Which operators carry a lower bound: 6 electrons in 5 orbitals of formaldehyde beside the allyl anion, 4.40 Å apart

Formaldehyde beside the allyl anion, stacked in parallel 4.40 Å apart (atoms 1 to 4 are the first one's). Bond lengths in Å: C1–O 1.19; C1–H3 1.10. We keep 6 electrons in 5 localized RHF/6-31G* orbitals, and freeze the other 34. Filled in the mean field: 1 = σ(C1–H3), 2 = π(C1–O), 3 = px(O). Empty: 4 = π*(C1–O), 5 = σ*(C1–H3).

Let a_p and b_p remove an up and a down electron from orbital p, and E_pq = a_p†a_q + b_p†b_q. Then H = Σ h_pq E_pq + ½ Σ (pq|rs) (E_pq E_rs − δ_qr E_ps) is defined by these rounded integrals, with h_pq = h_qp and (pq|rs) = (qp|rs) = (rs|pq). Any others are set to zero. That can drop small repulsion integrals, apart from their mean field, which we add to h. With that and the rounding, this H is only a model of the active space. Energies are in millihartree.
h11 = −2638, h22 = −2851, h33 = −2903, h44 = −2418, h55 = −1777, h12 = 1, h13 = 127, h15 = −261, h24 = 228, h25 = −4, h35 = −85, h45 = 4
(11|11) = 706, (11|22) = 358, (11|33) = 308, (11|44) = 440, (11|55) = 638, (22|22) = 587, (22|33) = 584, (22|44) = 533, (22|55) = 371, (33|33) = 753, (33|44) = 500, (33|55) = 332, (44|44) = 560, (44|55) = 442, (55|55) = 628
(12|12) = 12, (13|13) = 5, (14|14) = 32, (15|15) = 155, (23|23) = 26, (24|24) = 158, (25|25) = 9, (34|34) = 14, (35|35) = 23, (45|45) = 23
(11|13) = 12, (11|15) = 13, (11|24) = 94, (11|35) = −42, (11|45) = 2, (22|13) = −19, (22|15) = 74, (22|24) = −93, (22|35) = 38, (33|13) = −20, (33|15) = 52, (33|24) = −160, (33|25) = 2, (33|35) = 77, (33|45) = −2, (44|13) = −14, (44|14) = 2, (44|15) = 103, (44|24) = −3, (44|35) = 16, (55|13) = 9, (55|24) = 80, (55|35) = −39
(12|14) = 19, (12|23) = −2, (12|25) = 8, (12|45) = 14, (13|15) = −20, (13|24) = 2, (13|35) = −3, (14|23) = −2, (14|25) = 13, (14|45) = 23, (15|24) = 32, (15|35) = 9, (23|25) = 2, (23|34) = −17, (23|45) = −6, (24|35) = −44, (25|34) = −4, (25|45) = 12, (34|45) = 2

E₀ is the lowest energy of this finite-basis H for 6 electrons with total spin 0. ⟨H⟩ is linear in the moments γ_pq = ⟨E_pq⟩ and Γ(pq|rs) = ⟨E_pq E_rs⟩ − δ_qr γ_ps, the spin-free one- and two-electron reduced density matrices (RDMs). As H is real, we can take the state to be real, with γ_pq = γ_qp and Γ(pq|rs) = Γ(rs|pq) = Γ(qp|sr). Minimizing ⟨H⟩ over all values of the moments that meet a chosen set of necessary conditions is a semidefinite program, and gives a lower bound (the variational 2-RDM method, or bootstrap).

Our operators are the excitations E_pq, the triplet excitations M_pq = √6 b_p†a_q, the singlet pairs S_pq = b_q a_p + b_p a_q, the triplet pairs T_pq = √6 a_q a_p, the hole pairs S† and T†, and c_p = √2 a_p and c†. The square roots only clear fractions. Averaging a state over all directions of its spin leaves γ and Γ unchanged, so we always do so, for trial states too. Then γ and Γ determine the averages of our operators' products. Normal ordering gives
⟨E_pq†E_rs⟩ = δ_pr γ_qs + Γ(qp|rs)
⟨M_pq†M_rs⟩ = 3δ_pr γ_qs − Γ(qp|rs) − 2Γ(qs|rp)
⟨S_pq†S_rs⟩ = Γ(pr|qs) + Γ(ps|qr)

The N-representability conditions that we impose are:
- Sum rules, two for the number of electrons and one for the total spin: R = Σ γ_pp − 6, R_pq = Σ_r Γ(pq|rr) − 5γ_pq and V_pq = Σ_r Γ(pr|rq) + γ_pq are zero.
- Box bounds: 0 ≤ γ_pp ≤ 2, 0 ≤ Γ(pp|qq) ≤ 4, and any other γ is within ±1 and Γ within ±2.
- ⟨A†A⟩ ≥ 0 for each single operator A above.
- The square O†O has ⟨O†O⟩ ≥ 0 for every real combination O of the operators in a chosen basis, so that their moment matrix ⟨A†B⟩ is positive semidefinite. It has a block for each type of operator, and the constant 1 counts as type E. Complete blocks give the P (S, T), Q (S†, T†) and G (E, M) conditions.

This H is small enough to diagonalize, so we do that first. To make a trial state, we take the main kets of the exact lowest state, and optimize and round their amplitudes. This trial state, which we don't normalize, gives an upper bound. In its kets, pq creates the singlet pair a_p†b_q† + a_q†b_p†, and pp creates a_p†b_p†.
ψ = 200|11 22 33⟩ − 37|11 33 44⟩ − 17|22 33 55⟩ + 6|11 24 33⟩ + 5|11 24 35⟩ + 4|12 33 45⟩ − 4|22 33 44⟩ + 3|33 44 55⟩ − 2|11 22 35⟩ − 2|11 22 44⟩ − 2|11 22 55⟩ − 2|11 35 44⟩ + 2|13 22 55⟩
Its energy is U ≈ −9874.262, and its correlation energy, counted from its first ket, is 50. The orbitals hold 1.98, 1.93, 2.00, 0.07 and 0.02 electrons. By the gap we mean U minus the lower bound, and by a gain or loss a rise or fall of the lower bound. We also use E₀ to judge our progress and decide when to stop.

We start with all 111 operators in the basis. The bound is then −9876.696, and the gap is 2.434. Adding the T1 and T2 conditions as well, ⟨O†O + OO†⟩ ≥ 0 for every cubic O, would leave 0.374. The question is which of our operators the bound needs, if we let the gap grow to a limit of about 16. Choices are made before rounding, and ties or very near ties are broken arbitrarily. Gains, losses and computed bounds follow from the rounded gaps, so a very small gain or loss shows as zero. Moments, matrix entries, weights and other diagnostics are each rounded from unrounded values, so they can disagree in the last digits, or show as zero when small. Numbers are computed in floating point unless they are called proved. Proved bounds are rounded outwards, and the windows between them come from the printed numbers, as do percentages. By the minimizer we mean the optimal moments, taken near their analytic centre if they aren't unique.

Leaving aside the smallest blocks:
block | operators | gap without it | gap with no other block
E | 26 | 26.43 | 46.3
M | 25 | 4.92 | 646
S | 15 | 3.21 | 2391
S† | 15 | 6.06 | 1998
T | 10 | 2.434 | 6174
T† | 10 | 4.37 | 6120

The dual solution is a certificate: it writes ⟨H⟩ as the bound plus nonnegative terms, such as weighted squares. A term's slack is its value in ψ, so the slacks add up to the gap and show where the bound, or ψ, falls short. In a tight certificate, an operator's square can therefore have a large weight only if the operator nearly annihilates ψ. A certificate's split into squares isn't unique, so squares that we quote in different places can come from different splits.

These are some of the certificate's main squares:
weight | operator | slack
221 | E24 + 0.57 E11 + 0.56 E55 − 1.22 + … | 0.28
206 | E15 − 0.16 E55 − 0.13 E11 + 0.13 + … | 0.13
173 | T34† − 0.22 T14† − 0.19 T25† + … | 0.07
116 | S11† + 0.18 S13† − 0.11 S35† + 0.1 S55† + … | 0.10
69 | M15 + 0.38 M55 + 0.28 M35 + 0.22 M22 + … | 0.12
61 | S55 + 0.19 S44 − 0.17 S15 + 0.1 S11 + … | 0.08
43 | M55 + 0.9 M44 + 0.8 M33 + 0.68 M22 + … | 0.13
28 | M24 − 0.68 M35 − 0.39 M44 + 0.22 M22 + … | 0.06
27 | S22† − 0.41 S24† + 0.21 S35† − 0.19 S13† + … | 0.03
The sum E11 + E55 counts the electrons in σ(C1–H3) and σ*(C1–H3) together, and that number fluctuates much less than its parts: its variance is 0.0049 in ψ, against 0.031 for E11 alone.
The sum E11 + E55 counts the electrons in σ(C1–H3) and σ*(C1–H3) together, and that number fluctuates much less than its parts: its variance is 0.0049 in ψ, against 0.033 for E55 alone.
Since T34† puts an electron into the nearly full px(O), it nearly annihilates ψ, and its square averages to only 0.0053 there.

Losses from leaving out sum rules instead: the R_pp → 0.000; the other R_pq → 0.000; the spin rules → 1.11; all but R → 1.76.

We first remove the whole of blocks T, c and c†, which leaves a gap of 2.434. We then try removing each operator in turn, and drop E13, E31, E33, M11, M12, M14, M21, M23, M25, M32, M41, M43, M45, M52, M54, S12, S14, S23, S25, S34, S35, S45, S14† and T13†, which add little. That leaves a gap of 2.512. From here we remove one operator at a time. Removing an operator is like adding an infinite ε to its diagonal entry in the moment matrix. As ε grows, the bound falls at the rate Z, the operator's diagonal entry in the certificate's Gram matrix. But Z shrinks as other operators take over, at first over the range r = −Z/(dZ/dε). So Zr is a rough guide to the loss. It is usually too low, and far too low if the others can't take over fully. One extra solve gives Z and r for every operator, from the interior-point solver's Hessian on the central path at a barrier weight of gap/200. The first time, we try every removal by solving again. After that we try the four with the least Zr, five at random, and those that lost least when last tried. We take the one that loses least, and the tables show it with a random sample of the others that we tried.

Next we remove these, with the gap after each: M34 → 2.513; S25† → 2.522; S15 → 2.533; S12† → 2.542.

With 63 operators left, the gap is 2.542. We try 10 removals, and show 8.
operator | Z | r | Zr | loss
E23 | 0.64 | 0.053 | 0.034 | 0.054
E32 | 13 | 0.0062 | 0.081 | 0.178
E43 | 0.025 | 1.3 | 0.033 | 0.039
M13 | 1.2 | 0.026 | 0.031 | 0.055
M31 | 3.5 | 0.0091 | 0.032 | 0.076
S24 | 2.2 | 0.0078 | 0.017 | 0.038
S15† | 114 | 0.0016 | 0.18 | 0.222
S23† | 102 | 0.016 | 1.6 | 0.53
We remove S24, which takes a singlet pair from π(C1–O) and π*(C1–O).
The new minimizer has Γ(25|45) = −0.004 (0.000 in ψ; coefficient 24 in ⟨H⟩, counting every term with this moment) and Γ(15|15) = −0.183 (−0.167 in ψ; coefficient 155 in ⟨H⟩). For A = S55, B = S24, C = S44 and D = S11,
⟨A†A⟩ = 2Γ(55|55) = 0.0364
⟨A†B⟩ = 2Γ(25|45) = −0.0084, ⟨B†B⟩ = Γ(22|44) + Γ(24|42) = 0.010
⟨A†C⟩ = 2Γ(45|45) = 0.003, ⟨B†C⟩ = 2Γ(24|44) = −0.024, ⟨C†C⟩ = 2Γ(44|44) = 0.15
⟨A†D⟩ = 2Γ(15|15) = −0.365, ⟨B†D⟩ = 2Γ(12|14) = 0.003, ⟨C†D⟩ = 2Γ(14|14) = −0.11, ⟨D†D⟩ = 2Γ(11|11) = 3.96
So O = A + 0.8B + 0.2C + 0.1D has ⟨O†O⟩ = −0.0084, against 0.0066 in ψ.

Next we remove these, with the gap after each: E43 → 2.610; E34 → 2.640; S13 → 2.713; E23 → 2.781.

With 58 operators left, the gap is 2.781. We try 14 removals, and show 6.
operator | Z | r | Zr | loss
E14 | 52 | 0.017 | 0.88 | 1.71
E22 | 14 | 0.0051 | 0.071 | 0.168
E32 | 25 | 0.017 | 0.43 | 8.27
M13 | 1.3 | 0.032 | 0.042 | 0.41
M53 | 0.023 | 3.5 | 0.081 | 0.140
S33 | 0.022 | 2.6 | 0.057 | 0.084
We remove S33, which takes a singlet pair from px(O).
The new minimizer has Γ(15|15) = −0.1823 (−0.167 in ψ; coefficient 155 in ⟨H⟩), Γ(11|11) = 1.980, Γ(13|13) = 0.00, Γ(14|14) = −0.056, Γ(33|33) = 1.99, Γ(34|34) = −0.05, Γ(35|35) = −0.040, Γ(44|44) = 0.07, Γ(45|45) = 0.0016 and Γ(55|55) = 0.01710. For O = S55 + 0.1 S11 + 0.06 S44 + 0.02 S33,
⟨O†O⟩ = 2Γ(55|55) + 0.02Γ(11|11) + 0.0072Γ(44|44) + 0.0008Γ(33|33) + 0.4Γ(15|15) + 0.24Γ(45|45) + 0.08Γ(35|35) + 0.024Γ(14|14) + 0.008Γ(13|13) + 0.0048Γ(34|34) = 0.07590 (diagonal) − 0.07732 (cross terms) = −0.00142, against 0.0026 in ψ.

Next we remove E52, which leaves a gap of 3.03.

With 56 operators left, the gap is 3.03. We try 11 removals, and show 6.
operator | Z | r | Zr | loss
E21 | 7.3 | 0.043 | 0.31 | 0.48
M13 | 1.6 | 0.028 | 0.045 | 0.35
M33 | 25 | 0.0057 | 0.14 | 0.16
M53 | 0.028 | 3.5 | 0.10 | 0.17
M55 | 30 | 0.0036 | 0.11 | 0.16
S55 | 39 | 0.010 | 0.39 | 0.88
We remove M33, which flips the spin in px(O).
The new minimizer has Γ(44|55) = 0.021 (0.005 in ψ) and Γ(44|44) = 0.074 (0.067 in ψ). For A = M44, B = M55, C = M33 and D = M42,
⟨A†A⟩ = 3γ44 − 3Γ(44|44) = 0.0153
⟨A†B⟩ = −Γ(44|55) − 2Γ(45|54) = −0.0124, ⟨B†B⟩ = 3γ55 − 3Γ(55|55) = 0.0171
⟨A†C⟩ = −Γ(33|44) − 2Γ(34|43) = −0.0011, ⟨B†C⟩ = −Γ(33|55) − 2Γ(35|53) = −0.0095, ⟨C†C⟩ = 3γ33 − 3Γ(33|33) = 0.0123
⟨A†D⟩ = 3γ24 − 3Γ(24|44) = 0.163, ⟨B†D⟩ = −Γ(24|55) − 2Γ(25|54) = −0.005, ⟨C†D⟩ = −2Γ(23|34) − Γ(24|33) = 0.00, ⟨D†D⟩ = 3γ22 − 2Γ(22|44) − Γ(24|42) = 5.75
So O = A + B + 0.7C − 0.03D has ⟨O†O⟩ = −0.0055, against 0.0084 in ψ.

With 55 operators left, the gap is 3.19. We try 10 removals, and show 7.
operator | Z | r | Zr | loss
E14 | 57 | 0.022 | 1.3 | 2.17
M13 | 0.93 | 0.041 | 0.038 | 0.35
M15 | 78 | 0.014 | 1.1 | 3.21
M22 | 2.5 | 0.021 | 0.053 | 0.06
M44 | 3.1 | 0.010 | 0.031 | 0.03
S44† | 1.7 | 0.84 | 1.4 | 38.2
T35† | 21 | 0.016 | 0.34 | 0.49
We remove M44, which flips the spin in π*(C1–O).
The new minimizer has Γ(44|55) = 0.027 (0.005 in ψ) and Γ(44|44) = 0.075 (0.067 in ψ). For A = M44, B = M55 and C = M24,
⟨A†A⟩ = 3γ44 − 3Γ(44|44) = 0.013
⟨A†B⟩ = −Γ(44|55) − 2Γ(45|54) = −0.0179, ⟨B†B⟩ = 3γ55 − 3Γ(55|55) = 0.017
⟨A†C⟩ = −3Γ(24|44) = 0.037, ⟨B†C⟩ = −Γ(24|55) − 2Γ(25|54) = −0.003, ⟨C†C⟩ = 3γ44 − 2Γ(22|44) − Γ(24|42) = 0.22
So O = A + 0.8B − 0.2C has ⟨O†O⟩ = −0.010, against 0.012 in ψ.

With 54 operators left, the gap is 3.22. We try 13 removals, and show 6.
operator | Z | r | Zr | loss
E22 | 17 | 0.0071 | 0.12 | 0.15
M31 | 5.0 | 0.028 | 0.14 | 0.35
M55 | 3.1 | 0.022 | 0.068 | 0.15
S33† | 91 | 0.026 | 2.4 | 172.3
S45† | 0.094 | 1.8 | 0.17 | 0.22
T24† | 121 | 0.00077 | 0.093 | 0.45
We remove M55, which flips the spin in σ*(C1–H3).
The new minimizer has Γ(35|55) = 0.007 (0.000 in ψ; coefficient −78 in ⟨H⟩). For A = M35 and B = M55,
⟨A†A⟩ = 3γ55 − 2Γ(33|55) − Γ(35|53) = 0.006
⟨A†B⟩ = −3Γ(35|55) = −0.021, ⟨B†B⟩ = 3γ55 − 3Γ(55|55) = 0.017
So O = A + 0.8B has ⟨O†O⟩ = −0.017, against 0.0085 in ψ.

With 53 operators left, the gap is 3.37. We try 13 removals, and show 6.
operator | Z | r | Zr | loss
E22 | 12 | 0.0062 | 0.074 | 0.09
M13 | 2.0 | 0.071 | 0.14 | 0.69
M53 | 0.034 | 3.9 | 0.13 | 0.25
S35† | 22 | 0.016 | 0.35 | 8.80
T15† | 39 | 0.0094 | 0.37 | 1.18
T24† | 119 | 0.00074 | 0.088 | 0.44
We remove E22, which counts the electrons in π(C1–O). That makes E11 matter more: its loss rises from 1.92 to 9.76.
The new minimizer has Γ(44|55) = 0.031 (0.005 in ψ). For A = E55, B = E11, C = E22 and D = E44,
⟨A†A⟩ = γ55 + Γ(55|55) = 0.0409
⟨A†B⟩ = Γ(11|55) = 0.0087, ⟨B†B⟩ = γ11 + Γ(11|11) = 3.9605
⟨A†C⟩ = Γ(22|55) = 0.0262, ⟨B†C⟩ = Γ(11|22) = 3.8273, ⟨C†C⟩ = γ22 + Γ(22|22) = 3.8407
⟨A†D⟩ = Γ(44|55) = 0.0306, ⟨B†D⟩ = Γ(11|44) = 0.1349, ⟨C†D⟩ = Γ(22|44) = 0.0100, ⟨D†D⟩ = γ44 + Γ(44|44) = 0.1509
So O = A + 0.9B − 0.9C − 0.9D has ⟨O†O⟩ = −0.0070, against 0.0089 in ψ.

Next we remove M53, which leaves a gap of 3.76.

With 51 operators left, the gap is 3.76. We try 9 removals, and show 5.
operator | Z | r | Zr | loss
1 | 459 | 0.0059 | 2.7 | 11.05
M13 | 2.0 | 0.051 | 0.10 | 0.62
M31 | 5.7 | 0.024 | 0.14 | 0.41
S22 | 0.15 | 0.69 | 0.10 | 0.47
T34† | 136 | 0.053 | 7.2 | 3.10
We remove M31, which moves an electron from σ(C1–H3) to px(O) and flips its spin.
The new minimizer has Γ(13|13) = 0.007 (0.002 in ψ; coefficient 5 in ⟨H⟩) and γ15 = −0.005 (−0.001 in ψ; coefficient −522 in ⟨H⟩). For A = M31, B = M22, C = M35 and D = M13,
⟨A†A⟩ = 3γ11 − 2Γ(11|33) − Γ(13|31) = 0.009
⟨A†B⟩ = −2Γ(12|23) − Γ(13|22) = 0.015, ⟨B†B⟩ = 3γ22 − 3Γ(22|22) = 0.022
⟨A†C⟩ = 3γ15 − Γ(13|35) − 2Γ(15|33) = −0.015, ⟨B†C⟩ = −Γ(22|35) − 2Γ(23|52) = 0.005, ⟨C†C⟩ = 3γ55 − 2Γ(33|55) − Γ(35|53) = 0.014
⟨A†D⟩ = −3Γ(13|13) = −0.020, ⟨B†D⟩ = −2Γ(12|23) − Γ(13|22) = 0.015, ⟨C†D⟩ = −3Γ(13|53) = 0.000, ⟨D†D⟩ = 3γ33 − 2Γ(11|33) − Γ(13|31) = 0.04
So O = A − 0.6B + 0.6C + 0.5D has ⟨O†O⟩ = −0.037, against 0.018 in ψ.

With 50 operators left, the gap is 4.17. We try 9 removals, and show 6.
operator | Z | r | Zr | loss
E21 | 12 | 0.065 | 0.78 | 1.06
M22 | 3.4 | 0.045 | 0.15 | 0.47
S22 | 0.11 | 1.1 | 0.12 | 0.37
S35† | 32 | 0.038 | 1.2 | 17.01
T24† | 103 | 0.00087 | 0.090 | 0.43
T25† | 6.2 | 0.22 | 1.4 | 1.83
We remove S22, which takes a singlet pair from π(C1–O).
The new minimizer has Γ(45|45) = −0.010 (0.003 in ψ; coefficient 23 in ⟨H⟩), Γ(25|25) = −0.037 (0.00 in ψ; coefficient 9 in ⟨H⟩), Γ(11|11) = 1.98, Γ(12|12) = 0.02, Γ(14|14) = −0.07, Γ(15|15) = −0.186, Γ(22|22) = 1.91, Γ(24|24) = −0.363, Γ(44|44) = 0.082 and Γ(55|55) = 0.021. For O = S55 + 0.8 S44 + 0.2 S22 + 0.1 S11,
⟨O†O⟩ = 2Γ(55|55) + 1.28Γ(44|44) + 0.08Γ(22|22) + 0.02Γ(11|11) + 3.2Γ(45|45) + 0.8Γ(25|25) + 0.4Γ(15|15) + 0.64Γ(24|24) + 0.32Γ(14|14) + 0.08Γ(12|12) = 0.339 (diagonal) − 0.389 (cross terms) = −0.050, against 0.014 in ψ.

With 49 operators left, the gap is 4.54. We try 13 removals, and show 5.
operator | Z | r | Zr | loss
E35 | 66 | 0.018 | 1.2 | 13.95
M22 | 3.2 | 0.041 | 0.13 | 0.41
S45† | 0.18 | 2.3 | 0.41 | 0.62
T23† | 199 | 0.050 | 10 | 11.40
T24† | 101 | 0.0010 | 0.10 | 0.42
We remove M22, which flips the spin in π(C1–O). That makes the constant matter more: its loss rises from 12.02 to 26.0.
The new minimizer has Γ(23|52) = −0.005 (0.017 in ψ; coefficient 4 in ⟨H⟩), Γ(22|35) = −0.065 (−0.035 in ψ; coefficient 76 in ⟨H⟩), γ22 = 1.922, γ55 = 0.025, Γ(22|22) = 1.917, Γ(33|55) = 0.035 and Γ(35|53) = −0.01. For O = M22 − M35,
⟨O†O⟩ = [3γ22 − 3Γ(22|22)] + [3γ55 − 2Γ(33|55) − Γ(35|53)] + 2[Γ(22|35) + 2Γ(23|52)] = 0.015 + 0.015 − 0.150 = −0.120, against 0.018 in ψ.

With 48 operators left, the gap is 4.95. We try 12 removals, and show 7.
operator | Z | r | Zr | loss
E25 | 56 | 0.018 | 1.0 | 3.43
E42 | 11 | 1.7 | 19 | 27.9
E44 | 10 | 0.46 | 4.6 | 17.74
S11 | 0.52 | 1.5 | 0.78 | 0.91
S15† | 57 | 0.0041 | 0.23 | 1.91
S45† | 0.10 | 2.1 | 0.21 | 0.33
T24† | 95 | 0.0012 | 0.11 | 0.47
We remove S45†, which puts a singlet pair into π*(C1–O) and σ*(C1–H3).

Next we remove these, with the gap after each: T24† → 5.73; S44 → 6.07; S11 → 6.28; S55 → 6.28; E21 → 7.15.

With 42 operators left, the gap is 7.15. We try 15 removals, and show 7.
operator | Z | r | Zr | loss
E35 | 75 | 0.044 | 3.3 | 36.4
E45 | 16 | 0.10 | 1.6 | 41.0
M15 | 69 | 0.032 | 2.2 | 4.49
M51 | 0.82 | 2.2 | 1.8 | 2.62
T12† | 30 | 0.057 | 1.7 | 46.9
T35† | 25 | 0.056 | 1.4 | 2.93
T45† | 0.086 | 7.0 | 0.60 | 1.16
We remove T45†, which puts a triplet pair into π*(C1–O) and σ*(C1–H3). That makes E42 matter more: its loss rises from 33.7 to 44.1.

With 41 operators left, the gap is 8.31. We try 13 removals, and show 5.
operator | Z | r | Zr | loss
E11 | 140 | 0.035 | 4.9 | 31.9
E24 | 216 | 0.29 | 63 | 44.3
S15† | 48 | 0.0091 | 0.44 | 1.89
T15† | 35 | 0.035 | 1.2 | 3.73
T35† | 24 | 0.061 | 1.5 | 3.94
We remove S15†, which puts a singlet pair into σ(C1–H3) and σ*(C1–H3). That makes the constant matter more: its loss rises from 35.1 to 211.3.

With 40 operators left, the gap is 10.20. We try 15 removals, and show 7.
operator | Z | r | Zr | loss
E53 | 1.8 | 2.1 | 3.8 | 6.68
M15 | 58 | 0.059 | 3.4 | 89.9
M35 | 21 | 0.024 | 0.50 | 30.1
M51 | 0.80 | 2.5 | 2.0 | 3.62
S24† | 12 | 0.046 | 0.55 | 91.3
S44† | 2.3 | 1.5 | 3.5 | 42.7
T35† | 23 | 0.042 | 1.0 | 82.2
We remove M51, which moves an electron from σ(C1–H3) to σ*(C1–H3) and flips its spin.

Every removal that we try now would take the gap past our limit, so we stop. A check of all the removals shows that the cheapest, of T34†, would raise it to 18.12. We end with these 39 operators, for which the bound is −9888.08 and the gap is 13.82:
Block E: all but E13, E21, E22, E23, E31, E33, E34, E43 and E52
Block M: M13, M15, M24, M35, M42
Block S†: all but S12†, S14†, S15†, S25† and S45†
Block T†: all but T13†, T24† and T45†

Losses don't add. Two operators that can stand in for each other lose more together than the sum, and two that need each other lose less. We try a random 40 of the 498 pairs that share an orbital or a block. These are the three that lose most relative to the sum, the two that lose least, and three more at random:
A | B | without A | without B | without both
E24 | S23† | 48.3 | 16.8 | 261.3
E32 | E41 | 44.6 | 9.88 | 48.4
E41 | S24† | 9.88 | 91.8 | 170.9
M13 | M15 | 105.3 | 87.2 | 107.1
M15 | T12† | 87.2 | 44.3 | 326
M15 | T15† | 87.2 | 81.8 | 169.1
M35 | S34† | 30.5 | 16.9 | 53.4
S33† | S44† | 330 | 43.9 | 346

The sum-of-squares certificate for the conditions that we chose, rounded to rational numbers and verified in exact arithmetic, proves E₀ ≥ −9888.08. These are some of its main squares:
weight | operator | slack
284 | E15 − 0.26 E55 − 0.23 E11 + 0.45 + … | 1.7
230 | E24 + 0.61 E11 + 0.52 E55 − 1.27 + … | 1.2
157 | S11† + 0.13 S55† + 0.08 S13† − 0.06 S35† + … | 1.4
85 | E55 + 0.84 E11 + 0.06 E45 − 1.68 + … | 0.4
51 | S22† − 0.41 S24† + 0.18 S44† + 0.08 S35† + … | 0.3
8.4 | M24 − 0.41 M13 − 0.19 M42 | 0.1
Since E15 puts an electron into the nearly full σ(C1–H3), it nearly annihilates ψ, and its square averages to only 0.015 there.

With the trial state, we have proved −9888.08 ≤ E₀ ≤ −9874.26, a window of 13.82, or 28% of ψ's correlation energy. Our earlier diagonalization gave E₀ ≈ −9874.63, so the lower bound is off by 13.45 and the upper by 0.37.